Replacing the long-range repulsion in an acyclic C₁₁H₁₃ radical by a short-range lower bound

The molecule is C₁₁H₁₃, with the SMILES [CH2]C(=C)C=C(C=C)C=CC=C. Its 11 carbons, numbered in that order, have one π orbital each, and the 10 bonds are 1–2–3, 4–5–6–7, 8–9–10–11, 2–4 and 5–8. The Hamiltonian is H = −t Σ hᵢⱼ + U Σ nᵢ↑nᵢ↓ + Σ Vᵢⱼ(nᵢ − 1)(nⱼ − 1), where hᵢⱼ = Σσ (c†ᵢσ cⱼσ + h.c.) hops along a bond. Here t = 2.4 eV and U = 8 eV. The geometry is idealized as flat, with bonds of 1.4 Å and 120° angles; 1–2–4–5, 2–4–5–6, 8–5–6–7, 4–5–8–9, 5–8–9–10 and 8–9–10–11 are trans. The last sum has each pair of atoms once. At r Å apart, Vᵢⱼ is the screened form U/(2√(1 + 0.6117r²)) rounded to 0.01 eV, which at the shortest distances gives 2.70 eV at 1.40 Å, 1.87 eV at 2.42 Å and 1.66 eV at 2.80 Å.

E₀ is the lowest energy of this finite Pariser–Parr–Pople model with 11 π electrons. How much of the repulsion can a short-range model keep, while staying below it as an operator?

Bounds are rounded outwards (lower ones down, upper ones up), and the uniform repulsion W is rounded down. Errors come from the printed numbers.

Up to one-body terms the repulsion is ½Σᵢⱼ Vᵢⱼnᵢnⱼ, with Vᵢᵢ = U. Some of its rows are:
atom 1: 8.00, 2.70, 1.87, 1.87, 1.31, 1.02, 0.98, 1.16, 0.89, 0.78, 0.65
atom 2: 2.70, 8.00, 2.70, 2.70, 1.87, 1.31, 1.16, 1.66, 1.16, 0.98, 0.78
atom 3: 1.87, 2.70, 8.00, 1.87, 1.66, 1.16, 0.98, 1.87, 1.31, 1.16, 0.89
atom 4: 1.87, 2.70, 1.87, 8.00, 2.70, 1.87, 1.66, 1.87, 1.31, 1.02, 0.82
atom 5: 1.31, 1.87, 1.66, 2.70, 8.00, 2.70, 1.87, 2.70, 1.87, 1.31, 1.02
atom 6: 1.02, 1.31, 1.16, 1.87, 2.70, 8.00, 2.70, 1.87, 1.66, 1.16, 0.98

Put xᵢ = nᵢ − 1, so that Σxᵢ = 0; all eigenvalues below are on such neutral vectors. If V − W is positive semidefinite on them, dropping ½x·(V − W)x can only lower the energy. This is Onsager's argument, and it leaves the repulsion W and a one-body potential. The simpler model's ground state, tried in the full H, also gives an upper bound. A uniform on-site W can be as large as V's least eigenvalue, 4.655 eV, whose charge pattern is (0.08, −0.32, 0.07, 0.41, −0.61, 0.36, −0.18, 0.36, −0.22, 0.08, −0.03). With W = 4.65 eV, the dropped term's mean in H's numerical ground state is spread over V's eigenvectors as follows.

eigenvalue v | ⟨x²⟩ along it | ½(v − 4.65)⟨x²⟩
4.655 | 0.5630 | 0.001
4.810 | 0.4889 | 0.039
4.960 | 0.4912 | 0.076
5.201 | 0.4619 | 0.127
5.478 | 0.4210 | 0.174
6.011 | 0.2231 | 0.152
6.166 | 0.2100 | 0.159
7.291 | 0.1643 | 0.217
9.067 | 0.0608 | 0.134
10.574 | 0.0516 | 0.153

A small semidefinite program then chooses, for each of three ranges, a W that is positive semidefinite on neutral vectors and makes that mean nearly least, and V − W ⪰ 0 is checked exactly after rounding. The table has each entry where some W isn't 0.

atom or pair | V | W on-site | W up to one bond | W up to two bonds
1 | 8.00 | 5.89 | 5.78 | 7.07
2 | 8.00 | 4.09 | 5.90 | 6.54
3 | 8.00 | 5.81 | 5.80 | 6.27
4 | 8.00 | 4.97 | 5.56 | 6.20
5 | 8.00 | 4.41 | 5.05 | 5.75
6 | 8.00 | 4.32 | 5.88 | 5.73
7 | 8.00 | 5.65 | 6.57 | 6.24
8 | 8.00 | 4.67 | 5.07 | 5.49
9 | 8.00 | 4.97 | 5.31 | 6.14
10 | 8.00 | 4.33 | 5.68 | 6.83
11 | 8.00 | 5.98 | 6.21 | 7.06
1–2 | 2.70 | 0 | 0.75 | 1.65
2–3 | 2.70 | 0 | 0.71 | 1.19
2–4 | 2.70 | 0 | 0.60 | 1.23
4–5 | 2.70 | 0 | 0.30 | 0.73
5–6 | 2.70 | 0 | 0.36 | 0.64
5–8 | 2.70 | 0 | 0.25 | 0.66
6–7 | 2.70 | 0 | 1.02 | 0.82
8–9 | 2.70 | 0 | 0.28 | 0.65
9–10 | 2.70 | 0 | 0.40 | 1.32
10–11 | 2.70 | 0 | 0.75 | 1.72
1–3 | 1.87 | 0 | 0 | 0.78
1–4 | 1.87 | 0 | 0 | 0.72
2–5 | 1.87 | 0 | 0 | 0.20
3–4 | 1.87 | 0 | 0 | 0.48
4–6 | 1.87 | 0 | 0 | 0.03
4–8 | 1.87 | 0 | 0 | 0.22
5–7 | 1.87 | 0 | 0 | 0.10
5–9 | 1.87 | 0 | 0 | 0.18
6–8 | 1.87 | 0 | 0 | 0.06
8–10 | 1.87 | 0 | 0 | 0.25
9–11 | 1.87 | 0 | 0 | 0.73

Each interacting model's energy is certified by Barta's inequality in Lieb's cone of spin-reflection-positive states, in about 3.2 s. The best determinant found gives −17.124 eV, which is 1.927 eV above the last row's upper bound. Errors are measured from that bound, as shares of this correlation energy.

W | largest eigenvalue of V − W | dropped term's mean in H's state | Σ⟨nᵢ↑nᵢ↓⟩ in the simpler model | E₀ ≥ | E₀ ≤ | lower bound's error
none (Hartree) | 10.57 | 8.524 | 2.62 | −30.461 | −15.968 | 592%
uniform on-site | 5.92 | 1.232 | 1.73 | −20.386 | −18.935 | 69%
on-site | 5.62 | 0.854 | 1.66 | −19.971 | −18.976 | 48%
up to one bond | 3.90 | 0.440 | 1.62 | −19.513 | −19.027 | 24%
up to two bonds | 1.73 | 0.243 | 1.60 | −19.300 | −19.044 | 13%
all of V | 0.00 | 0.000 | 1.57 | −19.052 | −19.051 | –

Cutting V off in the fluctuations x, while keeping the one-body potential, isn't safe. Taking U alone or U and the bonds' Vᵢⱼ as W leaves least eigenvalues of −3.35 and −3.88 eV in V − W, and gives energies of about −15.540 and −18.873 eV, both above E₀.